Rydberg blockade on a ring of 20, at detuning Δ = 3

20 atoms are numbered around a ring, and first and second neighbours are blockaded. No such pair may be doubly excited. In units of half the Rabi frequency, H = −Σ σˣᵢ − Δk on the allowed configurations, where k counts excited atoms and Δ = 3. Bound the lowest energy E₀.

Bounds, including those on Hψ/ψ, ⟨k⟩ and the cliques' levels, are rounded outwards (lower ones down, upper ones up) unless marked ≈. Widths come from the printed bounds.

Keeping the blockade only inside the cliques {1,2}, {3,4,5}, {6,7,8}, {9,10,11}, {12,13,14}, {15,16,17}, {18,19,20} enlarges the space, which can only lower the energy. Each clique is then a superatom whose drive grows as √size, with lowest level −(3 + √(9 + 4×3))/2 > −3.792 and −(3 + √(9 + 4×2))/2 > −3.562, so E₀ ≥ −6×3.792 − 3.562 = −26.314.

Off-diagonal elements are ≤ 0, so E₀ ≥ min Hψ/ψ for any ψ > 0 (Barta). The N(k) configurations with k excitations leave at most F(k) atoms free to be excited. Take ψ = 1.16ᵏ. Then Hψ/ψ (last column) is lowest for an excited set that leaves the most free:
k | N | such a set | its free atoms | F | −k/1.16 − 3k − 1.16F ≥
0 | 1 | {} | {1…20} | 20 | −23.2
1 | 20 | {1} | {4…18} | 15 | −21.27
2 | 150 | {1,4} | {7…18} | 12 | −21.65
3 | 520 | {1,4,7} | {10…18} | 9 | −22.03
4 | 825 | {1,4,7,10} | {13…18} | 6 | −22.41
5 | 504 | {1,4,7,10,13} | {16,17,18} | 3 | −22.8
6 | 70 | {1,4,7,10,13,16} | {} | 0 | −23.18
So this ψ gives E₀ ≥ −23.20. From above, ψ = 2ᵏ weights the rows by N×4ᵏ ≈ 1, 80, 2400, 33,280, 211,200, 516,096, 286,720. The unrounded weights give ⟨k⟩ ≥ 5.001, so E₀ ≤ −(3 + 2/2)⟨k⟩ ≤ −20.00.

Now let ψ be any function of k. Barta gives E₀ ≥ −22.75 if every ratio r(k) = ψ(k+1)/ψ(k) has F(k)r(k) ≤ 22.75 − 3k − k/r(k−1). Rounding each down:
  r(0) = 22.75/20 → 1.1375
  r(1) = (22.75 − 3 − 1/1.1375)/15 → 1.258
  r(2) = (22.75 − 6 − 2/1.258)/12 → 1.2633
  r(3) = (22.75 − 9 − 3/1.2633)/9 → 1.2639
  r(4) = (22.75 − 12 − 4/1.2639)/6 → 1.2641
  r(5) = (22.75 − 15 − 5/1.2641)/3 → 1.2648
and finally 22.75 − 18 − 6/1.2648 ≈ 0.0062 ≥ 0. This is a tridiagonal eigenproblem with squared off-diagonals (k+1)F(k) = 20, 30, 36, 36, 30, 18. Rayleigh's upper bound replaces F(k) by its mean (k+1)N(k+1)/N(k), giving 20, 2²×150/20 ≈ 30.0, 3²×520/150 ≈ 31.2, 4²×825/520 ≈ 25.4, 5²×504/825 ≈ 15.3, 6²×70/504 ≈ 5.00.

Barta's and Rayleigh's bounds, each optimized separately, with parameters counted after symmetry and widths relative to the 2.9708 that driving provably gains below −18:
  ψ(k), from the two tridiagonal eigenvalues (6 parameters): [−22.7478, −20.1889], 86%
  × a factor per free atom (7 parameters): [−21.6252, −20.7710], 29%
  × pair factors at distance 2 in the blockade graph (8 parameters): [−21.4170, −20.8085], 20%
  eigenvector (all 2090 configurations): [−20.9709, −20.9708]

With 8 parameters, the ψ found by minimizing ⟨H⟩ has min Hψ/ψ ≈ −25.73, while Barta's best ψ has ⟨H⟩ ≈ −20.71.

Eigenvectors also give E₀ ≥ −19.6927 at Δ = 2.75 and −22.2774 at 3.25. By concavity in Δ, the ground state's ⟨k⟩ lies between 4(20.9708 − 19.6927) = 5.1124 and 4(22.2774 − 20.9708) = 5.2264. So a measurement finds one of the 70 maximum independent sets with probability ≥ ⟨k⟩ − 5 ≥ 0.1124 (numerically 0.42).